Quantum bond vibrations in a C₁₂H₁₀ skeleton with one five-membered ring and one six-membered ring

In a Su–Schrieffer–Heeger model without Coulomb terms, 12 π electrons in all, each of spin ½, move on 12 carbon atoms, bonded along 1–2–3–4–5–6–7–3, 2–10–9–8–4, 8–11–12. The one-electron matrix h has −t on each of the 13 bonds, and each t is the coordinate of its own untruncated oscillator, with the potential (t − 1)²/κ and the quantum ω. In units of an unstrained bond's hopping, κ = 0.5 and ω = 0.05. Enclose the ground energy E, counted from the free oscillators' zero-point energy.

Bounds are rounded outwards (lower ones down, upper ones up), and both terms of a bond's energy are rounded so as to lower it. The tables' gaps come from the printed numbers.

At t = 1, det(x + h) = x¹² − 13x¹⁰ + 60x⁸ − 2x⁷ − 123x⁶ + 12x⁵ + 111x⁴ − 22x³ − 36x² + 10x + 1. The occupied Hückel levels are −2.421, −1.691, −1.607, −0.894, −0.717, −0.460, which give −15.580. A Lewis structure that doubles 1–2, 3–7, 4–8, 5–6, 9–10, 11–12, at t = 1.5, gives E ≤ −6·2.5 = −15.

At any geometry the electrons' energy is at least −tr|X|, with X = h − μ, and tr|X| ≤ tr(A + XA⁻¹X)/2 for every matrix A > 0. That is quadratic in the t's, so H lies above a set of softened harmonic oscillators. For μ = 0 and a diagonal A, each atom adds −A/2. A bond gains −ct², with c the mean of 1/A on its two atoms, and its ground energy is −c/(1 − κc) + (ω/2)(√(1 − κc) − 1).
A = 2, as in McClelland's bound, gives E ≥ −12·1 − 13(0.6667 + 0.0034) = −20.7113. Better, take A = 1.4 on the two atoms with one bond, 1.9 on the six atoms with two bonds and 2.3 on the four atoms with three bonds:
one bond of type 1–2: c = 165/266, 1 − κc = 367/532, energy −0.8992 − 0.0043
one bond of type 1–3: c = 185/322, 1 − κc = 459/644, energy −0.8062 − 0.0039
three bonds of type 2–2: c = 10/19, 1 − κc = 14/19, energy −0.7143 − 0.0036
five bonds of type 2–3: c = 210/437, 1 − κc = 332/437, energy −0.6326 − 0.0033
three bonds of type 3–3: c = 10/23, 1 − κc = 18/23, energy −0.5556 − 0.0029
So E ≥ −(2·1.4 + 6·1.9 + 4·2.3)/2 − 1·0.9035 − 1·0.8101 − 3·0.7179 − 5·0.6359 − 3·0.5585 = −20.4223.

From above, relaxing the bonds to t = 1 + κp, with p the bond order, moves the levels to −3.09, −2.21, −2.09, −1.28, −0.94, −0.67, at an elastic cost of 2.493. From the unrounded levels, that determinant gives E ≤ −18.046, and mixing in states with one phonon and one electron–hole pair gives E ≤ −18.063 (20 ms). The unrounded levels' HOMO–LUMO gap goes from 0.539 to 0.814. The tables give upper minus lower bound relative to the upper bound's gain over Hückel, here 2.483. The choice A = |X|, with μ at the Fermi level, makes the inequality exact at one geometry. At the relaxed one its diagonal is 1.15, 2.10, 1.93, 1.96, 1.61, 1.71, 1.61, 1.96, 1.73, 1.66, 1.80, 1.33. The first two rows are worked above, and each later bound is a separate certificate with a full matrix A.
A | E ≥ | gap
a number | −20.7113 | 107%
by number of bonds | −20.4223 | 95%
|X| with every t ≈ 1.30 | −18.300 | 9.5%
|X| at the relaxed geometry | −18.131 | 2.7%
optimized (30 ms) | −18.129 | 2.7%

At the relaxed geometry the comparison potential touches the true one and is convex, so for classical nuclei that geometry is the global minimum (to 10⁻⁶ in energy). The optimized A leaves frequencies of 0.59, 0.60, 0.65, 0.68, 0.69, 0.72, 0.77, 0.80, 0.81, 0.83, 0.86, 0.86, 0.88 times ω. Against the determinant it loses 0.083, 1.5% of that in the potential's minimum and 98.5% in zero-point energy, while the phonon admixture gains 0.017. Uncertified:
bonds | Hückel p | relaxed t | mean t in the lower bound
1–2 | 0.74 | 1.40 | 1.39
2–3 | 0.42 | 1.19 | 1.19
2–10 | 0.49 | 1.22 | 1.22
3–4 | 0.49 | 1.23 | 1.23
3–7 | 0.65 | 1.34 | 1.34
4–5 | 0.54 | 1.25 | 1.25
4–8 | 0.55 | 1.30 | 1.29
5–6 | 0.70 | 1.37 | 1.36
6–7 | 0.60 | 1.28 | 1.28
8–9 | 0.55 | 1.26 | 1.26
8–11 | 0.46 | 1.21 | 1.21
9–10 | 0.75 | 1.39 | 1.39
11–12 | 0.87 | 1.45 | 1.45

one change | range of relaxed t | E ≥, relaxed A | E ≥, optimized A | E ≤ | gap
ω = 0.03 | as above | −18.097 | −18.096 | −18.056 | 1.6%
ω = 0.3 | as above | −18.554 | −18.511 | −18.137 | 15%
ω = 0.5 | as above | −18.891 | −18.793 | −18.186 | 23%
ω = 1 | as above | −19.736 | −19.436 | −18.283 | 43%
κ = 0.1 | 1.04 to 1.09 | −16.089 | −16.088 | −16.073 | 3.0%
κ = 0.2 | 1.08 to 1.18 | −16.598 | −16.597 | −16.568 | 2.9%
κ = 0.3 | 1.12 to 1.27 | −17.108 | −17.107 | −17.065 | 2.8%
κ = 1.2 | 1.39 to 2.12 | unstable | −21.767 | −21.635 | 2.2%
κ = 1.5 | 1.45 to 2.42 | unstable | −23.371 | −23.214 | 2.1%